Temple's bound for H₇⁶⁺ as a piece of the face-centred cubic lattice

Nuclei 1–7, each of charge 1, are fixed at (0,0,0), (0,1,1), (1,0,1), (1,1,2), (1,2,1), (2,1,1) and (3,1,2), in units of 2.5/√2. An electron in ℝ³, at distances r₁, …, r₇ from them, has H = −½Δ − 1/r₁ − … − 1/r₇ in atomic units. We enclose its ground energy E from a trial function's mean ⟨H⟩ and variance σ².

Bounds are rounded outwards (lower ones down, upper ones up), and gaps come from the printed numbers. Each basis's ⟨H⟩ and Eckart's numerator are rounded up, and ρ and Eckart's denominator down.

The point group is C₁, and no two sites are equivalent. The distances, which the sums use unrounded, are
site | to 1 | to 2 | to 3 | to 4 | to 5 | to 6 | to 7 | others' charge/distance, summed | ⟨H⟩ in its 1s orbital
1 | 0 | 2.5 | 2.5 | 4.33 | 4.33 | 4.33 | 6.61 | 1.64 | −2.12
2 | 2.5 | 0 | 2.5 | 2.5 | 2.5 | 3.54 | 5.59 | 2.06 | −2.52
3 | 2.5 | 2.5 | 0 | 2.5 | 3.54 | 2.5 | 4.33 | 2.11 | −2.57
4 | 4.33 | 2.5 | 2.5 | 0 | 2.5 | 2.5 | 3.54 | 2.11 | −2.57
5 | 4.33 | 2.5 | 3.54 | 2.5 | 0 | 2.5 | 4.33 | 1.94 | −2.41
6 | 4.33 | 3.54 | 2.5 | 2.5 | 2.5 | 0 | 2.5 | 2.11 | −2.57
7 | 6.61 | 5.59 | 4.33 | 3.54 | 4.33 | 2.5 | 0 | 1.47 | −1.96

If ρ is at most the next level, then ⟨(H−E)(H−ρ)⟩ ≥ 0, so E ≥ ⟨H⟩ − σ²/(ρ − ⟨H⟩) once ⟨H⟩ < ρ. Birman–Schwinger with N Sturmian shells on each of the 7 sites and a bounded tail certifies these floors under the first three levels:
N | lowest | second | third | time
2 | −4.54 | −4.52 | −4.51 | 40 ms
4 | −3.08 | −2.78 | −2.71 | 90 ms
6 | −2.97 | −2.58 | −2.50 | 0.5 s
8 | −2.948 | −2.544 | −2.461 | 3.5 s
So take ρ = −2.55.

As a first trial function u, add up
−e^(−0.12r₁²) + 2e^(−r₁²);
e^(−0.12r₂²) + 8e^(−r₂²);
e^(−0.12r₃²) + 9e^(−r₃²);
e^(−0.12r₄²) + 10e^(−r₄²);
6e^(−r₅²);
2e^(−0.12r₆²) + 9e^(−r₆²);
−e^(−0.12r₇²) + e^(−r₇²).
With T = −½Δ and V = T − H, normalized u has ⟨T⟩ = 0.534, ⟨V⟩ = 3.289, ‖Tu‖² = 1.129, 2⟨Tu,Vu⟩ = 4.753 and ⟨V²⟩ = 11.939. So ⟨H⟩ is in [−2.755, −2.754] and σ² = ‖Hu‖² − ⟨H⟩² ≈ 1.129 − 4.753 + 11.939 − 7.588, from unrounded integrals, is at most 0.727, which gives E ≥ −2.755 − 0.727/0.204 ≥ −6.32.

Now give each site Gaussians with exponents 0.025×2.5ʲ, j = 0–31 for s, 1–10 for p, 1–6 for d and 2–4 for f; the interval integrals take 28 s. Temple uses the Ritz vector, and Lehmann's bound is Temple's maximized over the basis, which grows in j or in angular momentum, whichever gives the smaller σ². The split is the percentage of σ² within 0.12 of a site, from 0.12 to 1.2, and beyond 1.2 (uncertified).
basis | size | ⟨H⟩ | σ² ≤ | split | Temple | Lehmann | its gap/(−E)
s, j≤3 | 28 | −2.828 | 0.456 | 31/50/19 | −4.47 | −4.38 | 53%
sp, j≤3 | 91 | −2.892 | 0.329 | 39/52/9 | −3.86 | −3.80 | 31%
sp, j≤6 | 175 | −2.933 | 0.200 | 84/13/3 | −3.46 | −3.39 | 16%
sp, j≤10 | 287 | −2.935 | 0.0479 | 79/7/14 | −3.06 | −3.06 | 4.3%
sp, j≤15 | 322 | −2.9352 | 0.0141 | 28/24/48 | −2.972 | −2.969 | 1.2%
spd, j≤15 | 532 | −2.9386 | 0.00440 | 89/4/7 | −2.950 | −2.950 | 0.39%
spd, j≤20 | 567 | −2.93863 | 0.000900 | 46/19/35 | −2.9410 | −2.9407 | 0.070%
spdf, j≤20 | 714 | −2.93871 | 0.000426 | 93/3/4 | −2.9399 | −2.9398 | 0.037%
spdf, j≤25 | 749 | −2.938718 | 7.12×10⁻⁵ | 61/17/22 | −2.93891 | −2.93888 | 0.0055%
spdf, j≤31 | 791 | −2.9387187 | 3.35×10⁻⁵ | 17/37/46 | −2.938805 | −2.938785 | 0.0023%
In the last row Temple's bound is 3.35×10⁻⁵/0.389 ≈ 8.6×10⁻⁵ under ⟨H⟩, and beats the Sturmian floor −2.948.

Raising the top exponent from 2.3×10⁶ to 2.2×10⁸ divides σ² by 6.0 and lifts Temple's bound by 0.00099, while the unrounded ⟨H⟩ moves by less than 10⁻⁹. A missing cusp costs variance in proportion to (charge × ψ)² at the site. The best ψ has |ψ| = 0.056 at {1}, |ψ| = 0.24 at {2}, |ψ| = 0.28 at {3}, |ψ| = 0.30 at {4}, |ψ| = 0.19 at {5}, |ψ| = 0.26 at {6} and |ψ| = 0.025 at {7}, which, counting every site, predicts shares of 1%, 17%, 24%, 27%, 11%, 20% and <1%; within 0.12 of the sites, the row spdf, j≤20 has 1%, 17%, 23%, 28%, 10%, 20% and <1%.

Leaving out some of the 791 functions moves the two unrounded bounds as follows:
left out | ⟨H⟩ rises by | Lehmann falls by
j>10 | 5.8×10⁻⁶ | 0.091
exponents up to 0.0625 | 3.2×10⁻⁷ | 4.6×10⁻⁶
p | 0.0015 | 0.023
d | 0.0012 | 0.0097
f | 8.1×10⁻⁵ | 0.00090
those on {1} | 0.00043 | 0.0016
those on {2} | 0.0064 | 0.0097
those on {3} | 0.0088 | 0.021
those on {4} | 0.0099 | 0.047
those on {5} | 0.0040 | 0.015
those on {6} | 0.0070 | 0.010
those on {7} | 8.9×10⁻⁵ | 0.00066

The second level's floor from N = 2, −4.52, is under E itself and can't serve as ρ. With ρ = −2.78 from N = 4, Temple's last gap would be 0.00021 in place of 8.6×10⁻⁵. Lehmann's method with two levels under ρ = −2.47 gives E ≥ −2.938774. Its floor for the second level, with the second Ritz value, puts that level in [−2.52804, −2.52748], which is [0.41067, 0.41130] above E. By Eckart's inequality, at most (⟨H⟩ − E)/(ρ − E) ≤ 5.6×10⁻⁵/0.388 ≤ 0.00015 of the last Ritz vector's squared norm lies outside the true state. Altogether −2.938774 ≤ E ≤ −2.9387187.